Relaxation rate of a facilitated spin chain with additive rates

In equilibrium the sites of an infinite chain independently hold 0 or 1, with probabilities 1/4 and 3/4. Site i is redrawn at a rate equal to the number of the sets {i − 1}, {i + 1} and {i + 2, i + 3} that hold only 1's. Bound the generator's gap Δ.

All bounds are rounded outwards (lower ones down, upper ones up). The percentage width comes from the printed bounds.

Minus the generator is H = Σhᵢ, where hᵢ = g(1 − average over site i), and the rate g depends on the context, which is written with a dot for that site. A site with 111 on its right is always mobile, so that string can spread to free any site, and only constants are invariant.

On 2 free sites (in parentheses) between fixed ones, the nonzero blocks of H are
0(00,01,10,11)011 (and 5 more with this spectrum): [[3,−3,0,0], [−1,4,0,−3], [0,0,6,−6], [0,−1,−2,3]]/4, characteristic polynomial x(16x³ − 64x² + 75x − 24), eigenvalues 0, 0.523, 1.35, 2.13
0(00,01,10,11)110 (and 3 more with this spectrum): [[6,−3,−3,0], [−1,7,0,−6], [−1,0,7,−6], [0,−2,−2,4]]/4, characteristic polynomial x(4x − 7)(4x² − 17x + 16), eigenvalues 0, (17 − √33)/8, 7/4, (17 + √33)/8
0(00,01,10,11)111 (and 1 more with this spectrum): [[9,−6,−3,0], [−2,8,0,−6], [−1,0,10,−9], [0,−2,−3,5]]/4, characteristic polynomial x(16x³ − 128x² + 323x − 256), eigenvalues 0, 1.64, 2.59, 3.78
0(01,10,11)000 (and 2 more with this spectrum): [[3,0,−3], [0,3,−3], [−1,−1,2]]/4, eigenvalues 0, 3/4, 5/4
1(00,01,10,11)111: [[12,−6,−6,0], [−2,11,0,−9], [−2,0,11,−9], [0,−3,−3,6]]/4, characteristic polynomial x(4x − 11)(4x² − 29x + 48), eigenvalues 0, (29 − √73)/8, 11/4, (29 + √73)/8

On 3 free sites, the slowest blocks of H are
0(000,001,010,011,100,101,110,111)011 (and 3 more with this spectrum): [[3,−3,0,0,0,0,0,0], [−1,4,0,−3,0,0,0,0], [0,0,9,−6,0,0,−3,0], [0,−1,−2,6,0,0,0,−3], [0,0,0,0,6,−3,−3,0], [0,0,0,0,−1,7,0,−6], [0,0,−1,0,−1,0,8,−6], [0,0,0,−1,0,−2,−2,5]]/4, characteristic polynomial x(2x − 3)(128x⁶ − 1344x⁵ + 5504x⁴ − 11136x³ + 11570x² − 5715x + 1002), eigenvalues 0, 0.372, 0.917, 1.41, 3/2, …
0(001,010,011,100,101,110,111)000 (and 2 more with this spectrum): [[3,0,−3,0,0,0,0], [0,6,−3,0,0,−3,0], [−1,−1,5,0,0,0,−3], [0,0,0,3,0,−3,0], [0,0,0,0,6,0,−6], [0,−1,0,−1,0,5,−3], [0,0,−1,0,−2,−1,4]]/4, characteristic polynomial x(2x − 1)(2x − 3)(8x² − 20x + 9)(8x² − 28x + 21), eigenvalues 0, 1/2, (5 − √7)/4, (7 − √7)/4, 3/2, …

Upper bounds. A test function Σₓe^(ikx)uₓ gives Δ ≤ f/S, its Dirichlet form over its variance, per site. Below, [w] is 1 where the string w occurs and 0 elsewhere. For u = [000000] at k = 0, f sums probability × rate × |change|² over one direction of each move that contributes: 00000(1→0)011 27/262144 × 1/4 × 4; 00000(1→0)10 9/65536 × 1/4 × 1; 00000(1→0)110 27/262144 × 1/4 × 1; 00000(1→0)111 81/262144 × 1/2 × 1; 10000(1→0)011 81/262144 × 1/4 × 1; 1(1→0)00000 9/16384 × 1/4 × 1. S is the Fourier sum of the covariances at all distances, and both come from unrounded values. The best few distinct bounds from each length of string, with k the best multiple of π/2 or π/3 for each u:
u | mean | covariance at distance 0, 1, … | k | S | f | Δ ≤
[0] | 1/4 | 3/16 | 0 | 3/16 | 99/256 | 33/16
[00] | 1/16 | 15/256, 3/256 | 0 | 21/256 | 279/2048 | 93/56
[01] | 3/16 | 39/256, −9/256 | π | 57/256 | 1017/2048 | 339/152
[000] | 1/64 | 63/4096, 15/4096, 3/4096 | 0 | 99/4096 | 279/8192 | 31/22
[101] | 9/64 | 495/4096, −81/4096, 27/4096 | π | 711/4096 | 3105/8192 | 345/158
[0000] | 1/256 | 255/65536, 63/65536, 15/65536, 3/65536 | 0 | 417/65536 | 279/32768 | 186/139
[00000] | 1/1024 | 0.000976, 0.000243, 0.0000601, 0.0000143, … | 0 | 1695/1048576 | 279/131072 | 744/565
[000000] | 1/4096 | 0.000244, 0.0000610, 0.0000152, 3.76×10⁻⁶, … | 0 | 6813/16777216 | 279/524288 | 992/757
Optimizing u on 2, 3, 7, 9 sites (2, 4, 64, 256 parameters, 0.3 s) gives Δ ≤ 1.58, 1.30, 0.907, 0.852 at k = 0.

Lower bounds. Let εₘ be the least nonzero level of m consecutive terms with the worst fixed boundary. Terms more than 3 apart commute, so their products are ≥ 0, and ‖h‖ ≤ 3. Squaring the block and adding its translates, as Knabe did, then gives Δ ≥ (mεₘ − 3² × 3)/(m − 3), which no length below makes positive. More flexibly, a semidefinite program makes Σᵢⱼhᵢhⱼ/(m − |i − j|) − γΣhᵢ/m + Y⊗1 − 1⊗Y ≥ 0 on the block, where Y acts on the excited states of m − 1 terms, within each class of strings that they connect. Over all translates Y cancels and only distant products are missing, so H² ≥ γH and Δ ≥ γ.
m | largest matrix | εₘ ≥ | that boundary | unknowns in Y | γ | seconds
4 | 16 | 0.3047 | 1…000 | 427 | 0.182 | 0.1
5 | 32 | 0.2684 | 1…000 | 1875 | 0.182 | 1
6 | 64 | 0.2464 | 1…000 | 7843 | 0.182 | 57
7 | 128 | 0.2319 | 1…000 | – | not run | 0.09
8 | 256 | 0.2219 | 1…000 | – | not run | 0.4

What mattered at m = 5. Each version of that inequality is limited by a worst block state (uncertified), whose products at distance 0, 1, … add up to about the best γ, in units of its energy. With Y = 0 it has 10, 27, 32, 23, 8% of its energy on successive terms (averaged over degenerate states), whereas Y forces equal shares.
version | % of its energy in the leading contexts | products by distance | γ
Y = 0 | 1·000: 85, 1·001: 10, 1·010: 3, 1·100: 2, the rest: <1 | 1.0177, −0.9596, 0.0313, 0.0007, ≈0 | 0.0901
no products beyond distance 3 | 1·000: 98, 1·100: 2, the rest: <1 | 1.016, −0.862, 0.027, 0.001 | 0.182
full | 1·000: 98, 1·100: 2, the rest: <1 | 1.016, −0.862, 0.027, 0.001, 0.0001 | 0.182

So 0.182 ≤ Δ ≤ 0.852, a width of 79% of the upper bound.